Periodic minorants for the fluxonium potential 0.125φ² − cos φ − 0.1 cos 2φ

A Josephson junction shunted by an inductor, at zero flux, has H = 4n² + V in units of its charging energy, with V = 0.125φ² − cos φ − 0.1 cos 2φ. Here n = −i d/dφ, and φ runs over the whole line. Bound the two lowest levels, E₀ and E₁.

Bounds, including those on π² and E₁ − E₀, are rounded outwards (lower ones down, upper ones up). Gaps come from the printed numbers.

Replacing the cosines by −1.1 leaves an oscillator of frequency √2, so E₀ ≥ −0.40 and E₁ ≥ 1.02. To do better, take a whole number M, put z = cos(φ/M), and keep the first J of the positive terms in φ² = M²[2(1 − z) + (1/3)(1 − z)² + (4/45)(1 − z)³ + …], for |φ| ≤ πM. Neumann cuts at ±πM only lower the levels, so in each parity the lesser of the inner level and the least V outside is a lower bound. With M = 3, V > 9.925 outside, as π² > 9.8, and J = 1 gives V ≥ −3.2z⁶ + 4.8z⁴ − 4z³ − 1.8z² + 0.75z + 2.35 inside. The inner problem's lowest even and odd states ψ have the sign of a factor G, so μₜ = ∫zᵗGψ dφ are moments of a positive measure (Handy and Bessis). Write (H − E)Gh(z) = GR, with primes for d/dz. Then ∫GRψ dφ = 0 is their recursion.
For E₀, with G = 1 and μ₀ = 1:
  R = ((4/9)z² − 4/9)h″ + (4/9)zh′ + (−3.2z⁶ + 4.8z⁴ − 4z³ − 1.8z² + 0.75z + 2.35 − E)h
  −3.2μₜ₊₆ + 4.8μₜ₊₄ − 4μₜ₊₃ − 1.8μₜ₊₂ + 0.75μₜ₊₁ + [(1/180)(80t² + 423) − E]μₜ − (4/9)t(t − 1)μₜ₋₂ = 0
  μ₆ = (47 − 20E + 15μ₁ − 36μ₂ − 80μ₃ + 96μ₄)/64
  μ₇ = (503μ₁ − 180Eμ₁ + 135μ₂ − 324μ₃ − 720μ₄ + 864μ₅)/576
  μ₈ = (949 − 540E + 405μ₁ + 514μ₂ − 360Eμ₂ − 1890μ₃ + 1944μ₄ − 1440μ₅)/1152
At E = 0.27,
  h = z⁶ + 0.4z³ + z² + 0.2z + 0.44
  h′ = 6z⁵ + 1.2z² + 2z + 0.2
  h″ = 30z⁴ + 2.4z + 2
  R = −3.2z¹² + 4.8z¹⁰ − 5.28z⁹ − 5z⁸ + 2.03z⁷ + 19.872z⁶ − 3.76z⁵ − (10141/750)z⁴ + 1.062z³ + (14471/4500)z² − (1043/4500)z + 148/5625
R is positive for −1 < z < 1. As h > 0 too, the local energy E + R/h exceeds E, and E₀ > 0.27 (Barta).
For E₁, with G = sin(φ/6) and μ₀ = 1:
  R = ((4/9)z² − 4/9)h″ + ((8/9)z + 4/9)h′ + (−3.2z⁶ + 4.8z⁴ − 4z³ − 1.8z² + 0.75z + 443/180 − E)h
  −3.2μₜ₊₆ + 4.8μₜ₊₄ − 4μₜ₊₃ − 1.8μₜ₊₂ + 0.75μₜ₊₁ + [(1/180)(80t² + 80t + 443) − E]μₜ + (4/9)tμₜ₋₁ − (4/9)t(t − 1)μₜ₋₂ = 0
  μ₆ = (443 − 180E + 135μ₁ − 324μ₂ − 720μ₃ + 864μ₄)/576
  μ₇ = (80 + 603μ₁ − 180Eμ₁ + 135μ₂ − 324μ₃ − 720μ₄ + 864μ₅)/576
  μ₈ = (1009 − 540E + 725μ₁ + 874μ₂ − 360Eμ₂ − 1890μ₃ + 1944μ₄ − 1440μ₅)/1152
At E = 2.31,
  h = z⁸ + 3z⁷ + 2z⁶ − z⁵ + 3z⁴ + 7.4z³ + 5.2z² + 8.23z + 7.06
  h′ = 8z⁷ + 21z⁶ + 12z⁵ − 5z⁴ + 12z³ + 22.2z² + 10.4z + 8.23
  h″ = 56z⁶ + 126z⁵ + 60z⁴ − 20z³ + 36z² + 44.4z + 10.4
  R = −3.2z¹⁴ − 9.6z¹³ − 1.6z¹² + 13.6z¹¹ − 13.8z¹⁰ − 41.13z⁹ + (5861/180)z⁸ + (178109/2250)z⁷ − 11.302z⁶ − (254327/4500)z⁵ − (20749/4500)z⁴ + (70439/4500)z³ + (7141/3600)z² − (56561/45000)z + 0.1024
R is positive for −1 < z < 1, with minimum 0.0033 at z ≈ 0.135. Also h > 0, so E₁ > 2.31.

The table has the best bounds found for other M and J too, each with an exactly checked h. Diagonalization guides the choice of M, E and the highest moment, and the times leave out the lower orders run first. The gap is from E₀'s lower bound to its best upper bound, which is given below, relative to E₁ − E₀ ≈ 2.17.

M | J | highest moment in either parity | E₀ ≥ | E₁ ≥ | gap | seconds
3 | 1 | 20 | 0.343 | 2.33 | 0.0066 | 0.4
3 | 2 | 20 | 0.3552 | 2.484 | 9.8×10⁻⁴ | 0.4
4 | 1 | 24 | 0.3497 | 2.434 | 0.0035 | 0.6
4 | 3 | 32 | 0.35722 | 2.5272 | 5.3×10⁻⁵ | 1
5 | 4 | 40 | 0.3573303 | 2.53057 | 2.4×10⁻⁶ | 3
6 | 8 | 48 | 0.357335433 | 2.53079387 | 5.5×10⁻⁹ | 5

For M = 4 and J = 3 the potential is (−1152z⁸ + 2304z⁶ − 2160z⁴ − 16z³ + 1116z² − 528z + 337)/90. Moments up to z⁸, z¹², z¹⁶, z²⁰, z²⁴ and z³² give E₀ ≥ −1.2, 0.04, 0.325, 0.3555, 0.35715 and 0.35722.

From above, a Gaussian of variance v, and φ times it, have the energies
  1/v + 0.125v − exp(−0.5v) − 0.1 exp(−2v)
  3/v + 0.375v − (1 − v) exp(−0.5v) − 0.1(1 − 4v) exp(−2v)

oscillator states of each parity | v | E₀ ≤ | E₁ ≤
1 | 2 | 0.381 | 2.631
4 | 1.4 | 0.35784 | 2.543
12 | 1.4 | 0.357335445 | 2.53079407
45 | 1 | 0.357335445 | 2.53079407

So the best bounds put the transition energy E₁ − E₀ in [2.173458425, 2.173458637].